Frustrating spins 1/2 on an 11-site fragment of the face-centred cubic lattice

All 11 sites have spin s = 1/2. H = Σ J Sᵢ·Sⱼ over 18 bonds:
J = 1 on 1–5, 2–5, 3–7, 4–7, 5–6, 5–8, 5–9, 6–7, 7–10, 7–11
J = x on 1–2, 2–6, 3–4, 3–6, 6–9, 6–10, 8–9, 10–11
As x rises from 0, bound the first point x* at which the ground state's total spin changes.

Bounds are rounded outwards (lower ones down, upper ones up), and the intercepts and slopes of the states' lines are rounded up. Percentages come from the printed bounds.

Write H = A + xB. For x ≤ 0, Lieb–Mattis applies to the sublattices {1,2,3,4,6,8,9,10,11} and {5,7}, of spins 9×1/2 = 9/2 and 2×1/2 = 1, so S = 7/2. Let E be the lowest energy with S = 7/2, and F that of the other 5 sectors. Certified diagonalization (<0.1 s) gives, at x = 0:
S | multiplets | energy ≥ | slope ⟨B⟩ ≤
1/2 | 132 | −3.143 | 1.121
3/2 | 165 | −3.259 | 1.407
5/2 | 110 | −3.370 | 1.684
7/2 | 44 | −3.478 | 1.955
9/2 | 10 | −0.619 | 1.938
11/2 | 1 | 2.499 | 2.001

Split B into solvable pieces, with S(…) summing spins:
  S₂·S(1,6) ≥ −(1/2)×(1 + 1) = −1; likewise S₃·S(4,6), S₉·S(6,8) and S₁₀·S(6,11)
So B ≥ −4×1 = −4. By Weyl, F ≥ −3.37 − 4x while E's state at x = 0 gives E ≤ −3.477 + 1.955x, so x* ≥ 0.107/5.955 ≥ 0.0179.

E and F are concave, so they lie above their chords and below their states' lines ⟨A⟩ + x⟨B⟩. The spin holds while one of E's lines is under F's chords, and has changed once one of F's lines is under E's chords. A coarse scan first finds the spin changed at x = 0.5, so start there.
x = 0.5: E ≥ −2.506 with line −3.467 + 1.924x, and F ≥ −3.181 (S = 1/2) with line −1.945 − 2.469x.
  −3.477 + 1.955x minus F's chord is −0.107 at 0 and 0.6815 at 0.5, so x* ≥ 0.5×0.107/0.7885 ≥ 0.067.
  −1.945 − 2.469x minus E's chord is 1.533 at 0 and −0.6735 at 0.5, so x* ≤ 0.5×1.533/2.2065 ≤ 0.35.
x = 0.2: E ≥ −3.087 with line −3.476 + 1.947x, and F ≥ −3.046 (S = 5/2) with line −3.347 + 1.514x.
  [0, 0.2] is safe: at worst, at 0.2, −3.086 < −3.046.
  −3.476 + 1.947x minus F's chord is −0.0406 at 0.2 and 0.6785 at 0.5, so x* ≥ 0.2 + 0.3×0.0406/0.7191 ≥ 0.216.
  −3.347 + 1.514x minus E's chord is 0.0428 at 0.2 and −0.084 at 0.5, so x* ≤ 0.2 + 0.3×0.0428/0.1268 ≤ 0.302.
x = 0.35: E ≥ −2.796 with line −3.473 + 1.938x, and F ≥ −2.963 (S = 5/2) with line −2.804 − 0.451x.
  −3.476 + 1.947x minus F's chord is −0.0406 at 0.2 and 0.16845 at 0.35, so x* ≥ 0.2 + 0.15×0.0406/0.20905 ≥ 0.229.
  −2.804 − 0.451x minus E's chord is 0.1928 at 0.2 and −0.16585 at 0.35, so x* ≤ 0.2 + 0.15×0.1928/0.35865 ≤ 0.281.
x = 0.25: E ≥ −2.99 with line −3.475 + 1.945x, and F ≥ −2.973 (S = 5/2) with line −3.322 + 1.402x.
  [0.2, 0.25] is safe: at worst, at 0.25, −2.989 < −2.973.
  −3.476 + 1.947x minus F's chord is −0.01625 at 0.25 and 0.16845 at 0.35, so x* ≥ 0.25 + 0.1×0.01625/0.1847 ≥ 0.258.
x = 0.29: E ≥ −2.9121 with line −3.4751 + 1.9418x, and F ≥ −2.9373 (S = 5/2) with line −2.8276 − 0.3779x.
  −3.4751 + 1.9418x minus F's chord is −0.01665 at 0.25 and 0.025322 at 0.29, so x* ≥ 0.25 + 0.04×0.01665/0.041972 ≥ 0.265.
  −2.8276 − 0.3779x minus E's chord is 0.067925 at 0.25 and −0.025091 at 0.29, so x* ≤ 0.25 + 0.04×0.067925/0.093016 ≤ 0.280.
x = 0.27: E ≥ −2.9509 with line −3.4754 + 1.943x, and F ≥ −2.9448 (S = 5/2) with line −3.3075 + 1.3439x.
  [0.25, 0.27] is safe: at worst, at 0.27, −2.950 < −2.945.
  −3.4751 + 1.9418x minus F's chord is −0.006014 at 0.27 and 0.025322 at 0.29, so x* ≥ 0.27 + 0.02×0.006014/0.031336 ≥ 0.2738.
  −2.8276 − 0.3779x minus E's chord is 0.021267 at 0.27 and −0.025091 at 0.29, so x* ≤ 0.27 + 0.02×0.021267/0.046358 ≤ 0.2792.
x = 0.282: E ≥ −2.9276 with line −3.4752 + 1.9423x, and F ≥ −2.9344 (S = 5/2) with line −2.8313 − 0.3652x.
  −3.4751 + 1.9418x minus F's chord is −0.006014 at 0.27 and 0.0068876 at 0.282, so x* ≥ 0.27 + 0.012×0.006014/0.0129016 ≥ 0.2755.

So 0.2755 ≤ x* ≤ 0.2792. The width is 1.3% of the lower end, and Weyl's bound reached 6.5% of that end. To first order in x, S = 5/2 would cross at (−3.37 + 3.478)/(1.955 − 1.684) ≈ 0.399. Classical spins start to cant near 0.276. Further diagonalization finds a ground state with S = 5/2 at x = 0.28; S = 1/2 at x = 0.5, 1, 1.5, 2, 3, 5 and 10.